Exactly solvable pieces for the spin-1/2 Heisenberg model on the rectangular lattice, J = (1, 1/4)

Spins 1/2 sit on the infinite rectangular lattice (a square lattice of coupled chains). Its 2D cell has one site (A), and A(1,0) is A shifted by (1,0) cells. Each cell's two bonds form two symmetry classes:
class 1, J₁ = 1: A–A(1,0) (making chains)
class 2, J₂ = 1/4: A–A(0,1) (making chains)
H = Σ J Sᵢ·Sⱼ counts each bond once, with ħ = 1. Bound the ground-state energy per site, e.

Decimal bounds are rounded outwards (lower ones down, upper ones up). Gaps and percentages come from the printed numbers.

Let cₖ be the mean of ⟨S·S⟩ over class k. The classes have 1 and 1 bonds per site, so e = c₁ + (1/4)c₂. An operator inequality on a small piece, averaged over its symmetry copies, constrains c₁ and c₂ in any state. Minimizing e under such constraints gives a lower bound. A piece's sites are numbered as listed, and a sum of spins shares its letter with its quantum number.

Single bonds allow −3/4 ≤ c₁, c₂ ≤ 1/4, so e ≥ −15/16, with the optimum c = (−3/4, −3/4).

Stars.
(a) On the two-arm star {A, A(1,0), A(−1,0)}, K = S₂+S₃ and T = S₁+K give S₁·K = (1/2)T(T+1) − (1/2)K(K+1) − 3/8, with minimum −1 at (K, T) = (1, 1/2) (next 0 at (0, 1/2), then 1/2 at (1, 3/2)). Its two bonds of class 1 give 2c₁ ≥ −1, which the last optimum's −3/2 violates.
(b) On the three-arm star {A, A(1,0), A(−1,0), A(0,1)}, K = S₂+S₃+S₄ and T = S₁+K give S₁·K = (1/2)T(T+1) − (1/2)K(K+1) − 3/8, with minimum −5/4 at (K, T) = (3/2, 1) (next −3/4 at (1/2, 0), then 1/4 at (1/2, 1)). Its bonds 1–2, 1–3 (class 1) and 1–4 (class 2) give 2c₁ + c₂ ≥ −5/4, which the last optimum's −9/4 violates.
By (a) and (b), e = (1/4)(2c₁) + (1/4)(2c₁ + c₂) ≥ −1/4 − 5/16 = −9/16, now at c = (−1/2, −1/4).

Complete multipartite pieces.
(c) On the square {A, A(1,1), A(1,0), A(0,1)} (opposite corners first), K = S₁+S₂, L = S₃+S₄ and T = K+L give K·L = (1/2)T(T+1) − (1/2)L(L+1) − (1/2)K(K+1), with minimum −2 at (K, L, T) = (1, 1, 0) (next −1 at (1, 1, 1)). Its bonds 1–3, 2–4 (class 1) and 1–4, 2–3 (class 2) give 2c₁ + 2c₂ ≥ −2, which the last optimum's −3/2 satisfies.
They gain nothing, as c = (−1/2, −1/4) still satisfies the one inequality kept for these pieces.

Trial states give upper bounds.
Put A up, reversing with each step along the first or second axis. Then 1 of 1 and 1 of 1 bonds are antiparallel, so c = (−1/4, −1/4) and e ≤ −5/16 = −0.3125.
On each antiparallel bond of class 1, with i up and j down, now apply exp(−2iθ SˣᵢSʸⱼ), and write s = sin θ, u = cos θ. These gates commute, and a partner of spin S shortens a site's mean spin by u^(2S). Summing 2S over a site's partners gives m = 2. With g = uᵐ⁻¹, a gated bond's ⟨S·S⟩ is multiplied by gᵢgⱼ + s(gᵢ + gⱼ), and any other's by u^(2S) for each partner that its ends don't share:
  c₁ = −(1/4)u² − (1/2)su
  c₂ = −(1/4)u⁴
At s = 0.46, c ≈ (−0.4013, −0.1554) and e ≤ −0.4401.
Or isolate the bond {A, A(1,0)}, repeated by (1,1) and (1,−1). Rotation-averaged ground states make all other bonds vanish. So e ≤ (−3/4)/2 = −3/8 = −0.375.

Each row keeps the pieces above it, except in the last column. Gaps run from the exact fractions above to the −0.4401 of the gated state, relative to its magnitude.
pieces added | inequalities kept for these pieces (the strongest for each left side) | e ≥ | gap | e ≥ from these and single bonds
single bonds | 4 | −0.9375 | 113% | −0.9375
stars | 5 | −0.5625 | 28% | −0.5625
complete multipartite pieces | 1 | −0.5625 | 28% | −0.8125
The last column also rests on:
  for complete multipartite pieces, e = (3/4)c₁ + (1/8)(2c₁ + 2c₂) ≥ −9/16 − 1/4 = −13/16
Of the inequalities kept in all rows together, three aren't printed above, as no bound in the table needs them.

So −0.5625 ≤ e ≤ −0.4401. The gated state leaves slack 0.1974 in (a) and 0.2920 in (b). Multiplied by 1/4 and 1/4, that is 40% and 60% of the gap of 0.1224. With e ≤ −0.4401, the inequalities above force −0.500 ≤ c₁ ≤ −0.255; −0.740 ≤ c₂ ≤ 0.240. Separable pairs have c₁ ≥ −1/4, so there are entangled bonds in class 1.

Varying J₂ alone also uses:
  c₁ + 2c₂ ≥ −5/4, from equal weights on the three-arm star {A, A(1,0), A(0,1), A(0,−1)}
  2c₁ + 2c₂ ≥ −3/2, from equal weights on the four-arm star {A, A(1,0), A(−1,0), A(0,1), A(0,−1)}
The bound is then a broken line:
J₂ | optimal c | e ≥
0 to 1 | (−1/2, −1/4) | −1/2 − (1/4)J₂
1 to 2 | (−1/4, −1/2) | −1/4 − (1/2)J₂